A local average in the lattice gas with at most two particles to a bond on the bilayer honeycomb lattice

The infinite bilayer honeycomb lattice has sites A, B, C and D in each cell (x,y). The bonds are A–B, A–C, A–C(−1,0), A–C(0,−1), B–D, B–D(−1,0), B–D(0,−1), C–D and their translates, where a bare letter means cell 0. Each site holds n = 0 to 2 particles, and cᵢⱼ is 1 if nᵢ + nⱼ > 2 and otherwise 0. The Boltzmann weight has a factor (1 − cᵢⱼ) for each bond and (1/3)^nᵢ for each site. Bound ⟨nᵢ⟩ on site C, averaged over the lattice's symmetries, in any periodic Gibbs state.

Bounds are rounded outwards (lower ones down, upper ones up), and the gaps between them come from the printed numbers.

Averaging over lattice symmetries keeps a state Gibbs. In a Gibbs state any finite set of free sites has Boltzmann probabilities given its boundary (the Dobrushin–Lanford–Ruelle equations), but the boundary's distribution is unknown. So any quantity's average lies between its least and greatest conditional mean, and terms that average to zero by symmetry may be added to it first. The tables give these conditional means, with one boundary state for each distinct row of means, and in each ⟨X⟩ is the wanted average. Boundary states that break an exclusion, or leave the free sites no allowed state, cannot occur and are left out.

Let site 0 = A be free, with the boundary 1 = B, 2 = C, 3 = C(−1,0), 4 = C(0,−1). Take X = n₀, Y = n₀², V = (n₁² + n₂² + n₃² + n₄²)/4 and W = (n₁ + n₂ + n₃ + n₄)/4. By symmetry ⟨Y⟩ = ⟨V⟩ and ⟨X⟩ = ⟨W⟩.
boundary | odds 0:1:2 | X | Y | V | W | X − (1/4)(Y − V) | X − (1/18)(Y − V) − (1/18)(X − W)
0000 | 9:3:1 | 5/13 | 7/13 | 0 | 0 | 1/4 | 1/3
0001 | 3:1:0 | 1/4 | 1/4 | 1/4 | 1/4 | 1/4 | 0.250
0002 | 1:0:0 | 0 | 0 | 1 | 1/2 | 1/4 | 0.083
0011 | 3:1:0 | 1/4 | 1/4 | 1/2 | 1/2 | 0.313 | 0.278
0012 | 1:0:0 | 0 | 0 | 5/4 | 3/4 | 0.313 | 0.111
0022 | 1:0:0 | 0 | 0 | 2 | 1 | 0.500 | 0.167
0111 | 3:1:0 | 1/4 | 1/4 | 3/4 | 3/4 | 0.375 | 0.306
0112 | 1:0:0 | 0 | 0 | 3/2 | 1 | 0.375 | 0.139
0122 | 1:0:0 | 0 | 0 | 9/4 | 5/4 | 0.563 | 0.194
0222 | 1:0:0 | 0 | 0 | 3 | 3/2 | 0.750 | 0.250
1111 | 3:1:0 | 1/4 | 1/4 | 1 | 1 | 0.438 | 1/3
1112 | 1:0:0 | 0 | 0 | 7/4 | 5/4 | 0.438 | 0.167
1122 | 1:0:0 | 0 | 0 | 5/2 | 3/2 | 0.625 | 0.222
1222 | 1:0:0 | 0 | 0 | 13/4 | 7/4 | 0.813 | 0.278
2222 | 1:0:0 | 0 | 0 | 4 | 2 | 1.000 | 1/3
X − (1/4)(Y − V) is least at 0000, 0001 and 0002, so ⟨X⟩ ≥ 1/4. X − (1/18)(Y − V) − (1/18)(X − W) is greatest at 0000, 1111 and 2222, so ⟨X⟩ ≤ 1/3.

Let sites 0 = A and 1 = B be free, with the boundary 2 = C, 3 = C(−1,0), 4 = C(0,−1), 5 = D, 6 = D(−1,0), 7 = D(0,−1). Take X = (n₀ + n₁)/2, Y = (n₀² + n₁²)/2, V = (n₂² + n₃² + n₄² + n₅² + n₆² + n₇²)/6 and W = (n₂ + n₃ + n₄ + n₅ + n₆ + n₇)/6. By symmetry ⟨Y⟩ = ⟨V⟩ and ⟨X⟩ = ⟨W⟩.
boundary | odds 00:01:02:10:11:20 | X | Y | V | W | X − (5/19)(Y − V) + (2/15)(X − W) | X − (1/16)(Y − V) − (1/228)(X − W)
000000 | 9:3:1:3:1:1 | 1/3 | 4/9 | 0 | 0 | 223/855 | 0.304
000001 | 9:3:0:3:1:1 | 5/17 | 6/17 | 1/6 | 1/6 | 0.262 | 0.282
000002 | 9:0:0:3:0:1 | 5/26 | 7/26 | 2/3 | 1/3 | 0.278 | 0.218
000011 | 9:3:0:3:1:1 | 5/17 | 6/17 | 1/3 | 1/3 | 0.284 | 0.293
000012 | 9:0:0:3:0:1 | 5/26 | 7/26 | 5/6 | 1/2 | 0.300 | 0.229
000022 | 9:0:0:3:0:1 | 5/26 | 7/26 | 4/3 | 2/3 | 0.409 | 0.261
000111 | 9:3:0:3:1:1 | 5/17 | 6/17 | 1/2 | 1/2 | 0.305 | 0.30421
000112 | 9:0:0:3:0:1 | 5/26 | 7/26 | 1 | 2/3 | 0.321 | 0.240
000122 | 9:0:0:3:0:1 | 5/26 | 7/26 | 3/2 | 5/6 | 0.431 | 0.272
000222 | 9:0:0:3:0:1 | 5/26 | 7/26 | 2 | 1 | 0.540 | 0.304
001001 | 9:3:0:3:1:0 | 1/4 | 1/4 | 1/3 | 1/3 | 223/855 | 0.256
001011 | 9:3:0:3:1:0 | 1/4 | 1/4 | 1/2 | 1/2 | 0.282 | 0.267
001020 | 3:0:0:1:0:0 | 1/8 | 1/8 | 5/6 | 1/2 | 0.261 | 0.171
001021 | 3:0:0:1:0:0 | 1/8 | 1/8 | 1 | 2/3 | 0.283 | 0.182
001111 | 9:3:0:3:1:0 | 1/4 | 1/4 | 2/3 | 2/3 | 0.304 | 0.278
001121 | 3:0:0:1:0:0 | 1/8 | 1/8 | 7/6 | 5/6 | 0.305 | 0.193
001220 | 3:0:0:1:0:0 | 1/8 | 1/8 | 3/2 | 5/6 | 0.392 | 0.214
001221 | 3:0:0:1:0:0 | 1/8 | 1/8 | 5/3 | 1 | 0.414 | 0.225
002020 | 1:0:0:0:0:0 | 0 | 0 | 4/3 | 2/3 | 0.262 | 0.086
002120 | 1:0:0:0:0:0 | 0 | 0 | 3/2 | 5/6 | 0.284 | 0.097
002220 | 1:0:0:0:0:0 | 0 | 0 | 2 | 1 | 0.393 | 0.129
011111 | 9:3:0:3:1:0 | 1/4 | 1/4 | 5/6 | 5/6 | 0.326 | 0.289
011211 | 3:0:0:1:0:0 | 1/8 | 1/8 | 4/3 | 1 | 0.326 | 0.204
012210 | 1:0:0:0:0:0 | 0 | 0 | 5/3 | 1 | 0.305 | 0.109
111111 | 9:3:0:3:1:0 | 1/4 | 1/4 | 1 | 1 | 0.347 | 0.300
X − (5/19)(Y − V) + (2/15)(X − W) is least at 000000 and 001001, so ⟨X⟩ ≥ 223/855. X − (1/16)(Y − V) − (1/228)(X − W) is greatest at 000111, so ⟨X⟩ ≤ 0.3043.

Using every such identity gives a linear program for the boundary states' probabilities. Each row below adds one set of free sites, which replaces any that it contains. Gaps are relative to |⟨nᵢ⟩|, which is 0.271 at the last row's midpoint.
region added | unknowns | ⟨nᵢ⟩ ≥ | ⟨nᵢ⟩ ≤ | gap | time
each single site | 30 | 0.250 | 0.334 | 31% | 0.01 s
A, B | 32 | 0.260 | 0.304 | 16% | <0.01 s
C(−1,0), A | 176 | 0.2674 | 0.2733 | 2.2% | 0.04 s
C(−1,0), A, B | 513 | 0.2691 | 0.2733 | 1.5% | 0.4 s
C(−1,0), D(−1,0), A, B | 191 | 0.2691 | 0.2733 | 1.5% | 0.06 s

In row 4, the range is [0.0000, 0.3847] from one region and its own symmetries alone, [0.2659, 0.2860] with identities between single sites and [0.2691, 0.2734] with those between pairs. The largest shifts, in total variation, that each neighbour alone can cause in a site's distribution sum to as much as 4×4/13 ≈ 1.23, so Dobrushin's criterion does not apply. With the weight (1/3)^(nᵢ) changed to w^(nᵢ), row 4 gives [0.1232, 0.1234] at w = 1/8, [0.1845, 0.1854] at w = 1/5, [0.3455, 0.3566] at w = 1/2 and [0.4030, 0.4219] at w = 2/3.